Moment hierarchy for the spin-1/2 anisotropic XY model in a field on the square-hexagon-dodecagon lattice with the diameters of its hexagons, J = (1, 1, 1, 1), η = 0.5, h = 1.5

Spins 1/2 with Pauli matrices X, Y, Z sit on the infinite square-hexagon-dodecagon lattice with the diameters of its hexagons. Its 2D cell has twelve sites (A1 to A12), and A8(0,1) is A8 shifted by (0,1) cells. Each cell's 24 bonds form four symmetry classes:
class 1, J₁ = 1: A1–A12, A2–A7, A3–A11, A4–A5, A6–A10, A8–A9 (making dimers)
class 2, J₂ = 1: A1–A8(0,1), A2–A4, A3–A6(1,0), A5–A7, A9–A12(0,−1), A10–A11(−1,0) (making dimers)
class 3, J₃ = 1: A1–A2, A3–A7, A4–A10, A5–A9, A6–A8, A11–A12 (making dimers)
class 4, J₄ = 1: A1–A3, A2–A11, A4–A8, A5–A6, A7–A12, A9–A10 (diameters, making dimers)
H = Σ J (XᵢXⱼ + η YᵢYⱼ) − h Σ Zᵢ counts each bond once, with η = 0.5 and h = 1.5. Bound the ground-state energy per site, e.

Bounds and proved ranges are rounded outwards (lower ends down, upper ends up). Gaps and percentages come from the printed numbers.

Let x₁, x₂, x₃, x₄ be the means of ⟨XX⟩ over each class, y₁, y₂, y₃, y₄ those of ⟨YY⟩ over each class and m that of ⟨Z⟩ over the sites. Then e = 0.5 x₁ + 0.5 x₂ + 0.5 x₃ + 0.5 x₄ + 0.25 y₁ + 0.25 y₂ + 0.25 y₃ + 0.25 y₄ − 1.5 m. Squares give a first bound. Products are symmetrized, so that anticommuting strings cancel, and a string outside H is bounded by ±1.
Call A1 site 0 and A12, A8(0,1), A2, A3 sites 1 to 4, with T₁ = X₀X₁, T₂ = X₀X₂, T₃ = X₀X₃, T₄ = X₀X₄, T₅ = Y₀Y₁, T₆ = Y₀Y₂, T₇ = Y₀Y₃, T₈ = Y₀Y₄ and T₉ = Z₀. For V = −1.8 − 0.33 T₁ − 0.33 T₂ − 0.33 T₃ − 0.33 T₄ − 0.17 T₅ − 0.17 T₆ − 0.17 T₇ − 0.17 T₈ + T₉,
  0 ≤ V² = 3.24 + 1.188 T₁ + 1.188 T₂ + 1.188 T₃ + 1.188 T₄ + 0.612 T₅ + 0.612 T₆ + 0.612 T₇ + 0.612 T₈ − 3.6 T₉ + 0.1089 T₁² + 0.2178 T₁T₂ + 0.2178 T₁T₃ + 0.2178 T₁T₄ + 0.1122 T₁T₅ + 0.1122 T₁T₆ + 0.1122 T₁T₇ + 0.1122 T₁T₈ − 0.66 T₁T₉ + 0.1089 T₂² + 0.2178 T₂T₃ + 0.2178 T₂T₄ + 0.1122 T₂T₅ + 0.1122 T₂T₆ + 0.1122 T₂T₇ + 0.1122 T₂T₈ − 0.66 T₂T₉ + 0.1089 T₃² + 0.2178 T₃T₄ + 0.1122 T₃T₅ + 0.1122 T₃T₆ + 0.1122 T₃T₇ + 0.1122 T₃T₈ − 0.66 T₃T₉ + 0.1089 T₄² + 0.1122 T₄T₅ + 0.1122 T₄T₆ + 0.1122 T₄T₇ + 0.1122 T₄T₈ − 0.66 T₄T₉ + 0.0289 T₅² + 0.0578 T₅T₆ + 0.0578 T₅T₇ + 0.0578 T₅T₈ − 0.34 T₅T₉ + 0.0289 T₆² + 0.0578 T₆T₇ + 0.0578 T₆T₈ − 0.34 T₆T₉ + 0.0289 T₇² + 0.0578 T₇T₈ − 0.34 T₇T₉ + 0.0289 T₈² − 0.34 T₈T₉ + T₉².
On average T₁ = x₁, T₂ = x₂, T₃ = x₃, T₄ = x₄, T₅ = y₁, T₆ = y₂, T₇ = y₃, T₈ = y₄, T₉ = m, T₁² = 1, T₁T₂ ≤ 1, T₁T₃ ≤ 1, T₁T₄ ≤ 1, T₁T₅ ≤ 1, T₁T₆ = 0, T₁T₇ = 0, T₁T₈ = 0, T₁T₉ = 0, T₂² = 1, T₂T₃ ≤ 1, T₂T₄ ≤ 1, T₂T₅ = 0, T₂T₆ ≤ 1, T₂T₇ = 0, T₂T₈ = 0, T₂T₉ = 0, T₃² = 1, T₃T₄ ≤ 1, T₃T₅ = 0, T₃T₆ = 0, T₃T₇ ≤ 1, T₃T₈ = 0, T₃T₉ = 0, T₄² = 1, T₄T₅ = 0, T₄T₆ = 0, T₄T₇ = 0, T₄T₈ ≤ 1, T₄T₉ = 0, T₅² = 1, T₅T₆ ≤ 1, T₅T₇ ≤ 1, T₅T₈ ≤ 1, T₅T₉ = 0, T₆² = 1, T₆T₇ ≤ 1, T₆T₈ ≤ 1, T₆T₉ = 0, T₇² = 1, T₇T₈ ≤ 1, T₇T₉ = 0, T₈² = 1, T₈T₉ = 0 and T₉² = 1, so 1.188 x₁ + 1.188 x₂ + 1.188 x₃ + 1.188 x₄ + 0.612 y₁ + 0.612 y₂ + 0.612 y₃ + 0.612 y₄ − 3.6 m ≥ −6.8936.
Multiplying by 0.4085 gives e ≥ −2.81604 + R, with the remainder R = 0.01471 x₁ + 0.01471 x₂ + 0.01471 x₃ + 0.01471 x₄ − 0.000002 y₁ − 0.000002 y₂ − 0.000002 y₃ − 0.000002 y₄ − 0.0294 m (rounded away from zero). Since x₁ ≥ −1, x₂ ≥ −1, x₃ ≥ −1, x₄ ≥ −1, y₁ ≤ 1, y₂ ≤ 1, y₃ ≤ 1, y₄ ≤ 1 and m ≤ 1, R ≥ −0.08825. So e ≥ −2.9043.

Any state bounds e from above. These repeat a unit along the given cell vectors, perhaps with commuting or disjoint gates on top, so that interval arithmetic can evaluate them on the infinite lattice.
optimized unit | repeated by | e ≤
twelve unentangled spins | (1,0) (0,1) | −2.2812
twelve spins with 24 commuting gates exp(−iθSᶻSᶻ), one a bond, in local axes | (1,0) (0,1) | −2.3024
one 12-site cluster | (1,0) (0,1) | −2.3006
two 12-site clusters joined by four 4-site gates | (1,0) (1,−2) | −2.3046

The matrix ⟨P†Q⟩ over any list of operators is positive semidefinite in every state. A ground state averaged over symmetries keeps its energy, so entries can be equated under translations and 12 point operations, and many vanish or coincide by spin symmetries and time reversal. Optimizing over the remaining entries, or moments, is a semidefinite program, whose dual certificate is verified in interval arithmetic. The list is centred on A1, with 1 included, and reach is the sum of an operator's sites' distances from the centre, in bonds. For example, with A1, A12, A8(0,1), A2 as sites 0 to 3, the matrix's real part includes
P \ Q | X₀ | X₁ | X₂ | iZ₀Y₂ | iZ₀Y₃
X₀ | 1 | x₁ | x₂ | y₂ | y₃
X₁ | x₁ | 1 | ⟨X₁X₂⟩ | 0 | 0
X₂ | x₂ | ⟨X₁X₂⟩ | 1 | −⟨Z₀Z₂⟩ | 0
iZ₀Y₂ | y₂ | 0 | −⟨Z₀Z₂⟩ | 1 | ⟨Y₂Y₃⟩
iZ₀Y₃ | y₃ | 0 | 0 | ⟨Y₂Y₃⟩ | 1

rung | operators added (how many) | moments | e ≥ | relative gap to −2.3046 | seconds
1 | X, Y, Z to reach 1 (15); H's own bond strings to reach 1 (8) | 49 | −2.4617 | 6.8% | <0.1
2 | X, Y, Z to reach 2 (36) | 126 | −2.4372 | 5.8% | <0.1
3 | other Pauli strings on bonds to reach 1 (28) | 224 | −2.3400 | 1.5% | <0.1
4 | products of spins two steps apart to reach 2 (117) | 1086 | −2.3106 | 0.26% | 0.7
5 | three-spin products to reach 2 (162) | 1147 | −2.3092 | 0.20% | 1
6 | X, Y, Z to reach 3 (66); H's own bond strings to reach 3 (32) | 3647 | −2.3071 | 0.11% | 14
Three-spin products live on connected triples.

Starting from rung 5's −2.3092, each group of operators is either dropped or extended by one shell, and the extensions' gains were used to choose rung 6:
operators | e ≥ if dropped | next reach (how many) | moments | e ≥ if extended
X, Y, Z | −2.3093 | 3 (66) | 2995 | −2.3081
H's own bond strings | −2.3092 | 3 (32) | 2055 | −2.3075
other Pauli strings on bonds | −2.3101 | not run | – | –
products of spins two steps apart | −2.3121 | not run | – | –
three-spin products | −2.3106 | not run | – | –
Dropping products of spins two steps apart costs most, 0.0029 or 63% of that rung's gap. Of the extensions that were run, that of H's own bond strings gains most, 0.0017 or 37% of that rung's gap. Adding other Pauli strings on bonds gained 0.0972 at first, but only 0.0009 of that is lost by dropping them now.

Rung 6 raises the −2.9043 worked out above to −2.3071, with a separate certificate that isn't printed. So −2.3071 ≤ e ≤ −2.3046, which is 0.0234 to 0.0259 below the unentangled state's −2.2812. Diagonalizing 12 sites with periods (1,0) (0,1) gives an uncertified −2.3053. Minimizing and maximizing a mean under rung 5 and e ≤ −2.3046 bounds it too.
symmetry-averaged mean | rung 6, uncertified | best trial state | proved range
x₁ | −0.852 | −0.855 | −0.885 to −0.809
x₂ | −0.852 | −0.854 | −0.885 to −0.809
x₃ | −0.852 | −0.855 | not run
x₄ | −0.852 | −0.855 | not run
y₁ | −0.076 | −0.069 | not run
y₂ | −0.073 | −0.063 | not run
y₃ | −0.075 | −0.068 | not run
y₄ | −0.075 | −0.068 | not run
m | 0.353 | 0.352 | 0.307 to 0.404
XX on A1–A9(0,1) (2 steps) | 0.854 | not run | 0.811 to 0.886
XX on A1–A7 (2 steps) | 0.854 | not run | 0.812 to 0.886
XX on A1–A5 (3 steps) | −0.855 | not run | −0.891 to −0.807
XX on A1–A10(1,0) (3 steps) | −0.855 | not run | not run
XX on A1–A9 (4 steps) | 0.856 | not run | not run

At other values of h, rung 5 and a state with commuting gates, its repeating unit and angles chosen afresh for each row, give these bounds, beside some of the rung's uncertified means:
h | e ≥ | e ≤ | relative gap | m | XX on A1–A9(0,1)
0 | −2.0466 | −2.0411 | 0.27% | 0.00 | 0.96
0.5 | −2.0753 | −2.0698 | 0.27% | 0.12 | 0.95
1 | −2.1623 | −2.1564 | 0.27% | 0.23 | 0.92
2 | −2.5190 | −2.5102 | 0.35% | 0.49 | 0.75
2.5 | −2.7919 | −2.7832 | 0.31% | 0.60 | 0.62
3.5 | −3.5688 | −3.5434 | 0.72% | 0.93 | 0.17